A Landau-level droplet of eight spin-polarized fermions at L = 44 with Gaussian repulsion: bounds from smaller clusters

Eight spin-polarized fermions in the plane are restricted to one Landau level, with orbitals of angular momentum 0, 1, 2, … and total angular momentum L = 44, which leaves 186 states. A pair of relative angular momentum m (odd) has the energy V_m = (9/10)^m, as for a Gaussian potential in the lowest level. Bound the least interaction energy E.

Bounds are rounded outwards (lower ones down, upper ones up), the certificate's constant down, and the first term of each S(x) up. Gaps come from the printed numbers.

The energy is Σ V_m n_m, where n_m ≥ 0 is the mean number of pairs with that m, so conditions on the n_m bound it from below. The m of the 28 pairs sum to 8/2 times the part of L that isn't in the centre of mass, so Σ m n_m ≤ 8·44/2 = 176, a mean m ≤ 44/7. The optimum, on the convex hull of V_m, is n₅ = 10 and n₇ = 18, with V₅ ≈ 0.5905 and V₇ ≈ 0.4783, so E ≥ 10·0.5905 + 18·0.4783 → 14.514.

The guiding-centre structure factor at wave number √x is a mean square. Averaged over directions, that says S(x) = 4 exp(x/2) + Σ n_m L_m(x) ≥ 0, with Laguerre's L_m. With the first term rounded up, that optimum has S(0.5) ≈ 5.14 + 10·(−0.446) + 18·(−0.518) ≈ −8.6. Imposing it at 19 points up to x = 5 gives 15.605, at n₁ ≈ 7.12, n₅ ≈ 7.32, n₉ ≈ 8.48 and n₁₁ ≈ 5.09 (rounded afterwards). The rounded certificate is V_m ≥ 0.88658 − 0.048 m + 0.14 L_m(0.5) + 0.0046 L_m(3) for m = 1, 3, …, 43, so E ≥ 28·0.88658 − 0.048·176 − 0.14·5.14 − 0.0046·17.93 ≥ 15.574. The unrounded certificate, which isn't printed, proves the stronger 15.605.

Clusters give another bound. Let e_k(M) be the least energy of k particles with angular momentum M. Any k of the eight have the same energy per pair as the whole, and a mean internal M ≤ 44(k − 1)/7, so the lower convex hull of e_k over all M ≤ 44 bounds that energy. Only M near the mean are listed, but the hull also takes in the others, bounded by diagonalization or by the hull for k − 1.
k = 3, mean M ≤ 88/7: for M = 8 to 17, e₃ ≥ 2.0288, 1.8906, 1.8762, 1.7532, 1.6209, 1.6209, 1.5152, 1.3897, 1.3897, 1.3093. The hull rests on M = 12 and 15, so E ≥ (28/3)·[(17/21)·1.6209 + (4/21)·1.3897] ≥ 14.717.
k = 4, mean M ≤ 132/7: for M = 14 to 23, e₄ ≥ 3.7809, 3.7142, 3.5895, 3.4681, 3.3299, 3.2917, 3.1792, 3.068, 2.9384, 2.9278. The hull rests on M = 18 and 22, so E ≥ (28/6)·[(11/14)·3.3299 + (3/14)·2.9384] ≥ 15.148.
k = 5, mean M ≤ 176/7: for M = 21 to 30, e₅ ≥ 6.1061, 5.9525, 5.7996, 5.6774, 5.5188, 5.4584, 5.331, 5.1973, 5.0925, 4.9473. The hull rests on M = 25 and 30, so E ≥ (28/10)·[(34/35)·5.5188 + (1/35)·4.9473] ≥ 15.406.
k = 6, mean M ≤ 220/7: for M = 27 to 36, e₆ ≥ 9.0155, 8.9686, 8.7826, 8.6019, 8.4456, 8.3135, 8.1306, 8.0856, 7.9268, 7.7708. The hull rests on M = 27 and 33, so E ≥ (28/15)·[(11/42)·9.0155 + (31/42)·8.1306] ≥ 15.609.
k = 7, mean M ≤ 264/7: for M = 33 to 42, e₇ ≥ 12.6542, 12.4743, 12.2507, 12.1896, 12.0155, 11.8136, 11.6378, 11.4718, 11.3265, 11.1223. The hull rests on M = 35 and 42, so E ≥ (28/21)·[(30/49)·12.2507 + (19/49)·11.1223] ≥ 15.750.

From above, the best single configuration, in the orbitals 2, 3, 4, 5, 6, 7, 8, 9, has n₁, n₃, …, n₁₅ ≈ 6.19, 3.93, 4.24, 4.05, 3.78, 2.73, 1.75, 0.96 and, from all its unrounded n_m, E ≤ 15.904. Diagonalization gives 6.07, 3.81, 4.44, 4.05, 3.82, 2.72, 1.74, 0.96 and E ≤ 15.839.
bound | largest matrix | E ≥ | gap/15.839 | time
pairs | 1 | 14.514 | 8.4% | –
pairs and S(x) | 1 | 15.605 | 1.5% | 10 ms
k = 3 | 24 | 14.717 | 7.1% | 8 ms
k = 4 | 206 | 15.148 | 4.4% | 50 ms
k = 5 | 1014 | 15.406 | 2.7% | 1 s
k = 6 | 612 | 15.609 | 1.5% | 0.3 s
k = 7 | 618 | 15.750 | 0.56% | 0.3 s

For L = 41 to 46, the best of these methods, rerun at each L, put E in [16.304, 16.496], [16.119, 16.275], [15.935, 16.082], [15.750, 15.839], [15.566, 15.799], [15.382, 15.602]. So it falls strictly on reaching L = 42, 43 and 44, where the lowest state can't be a centre-of-mass excitation.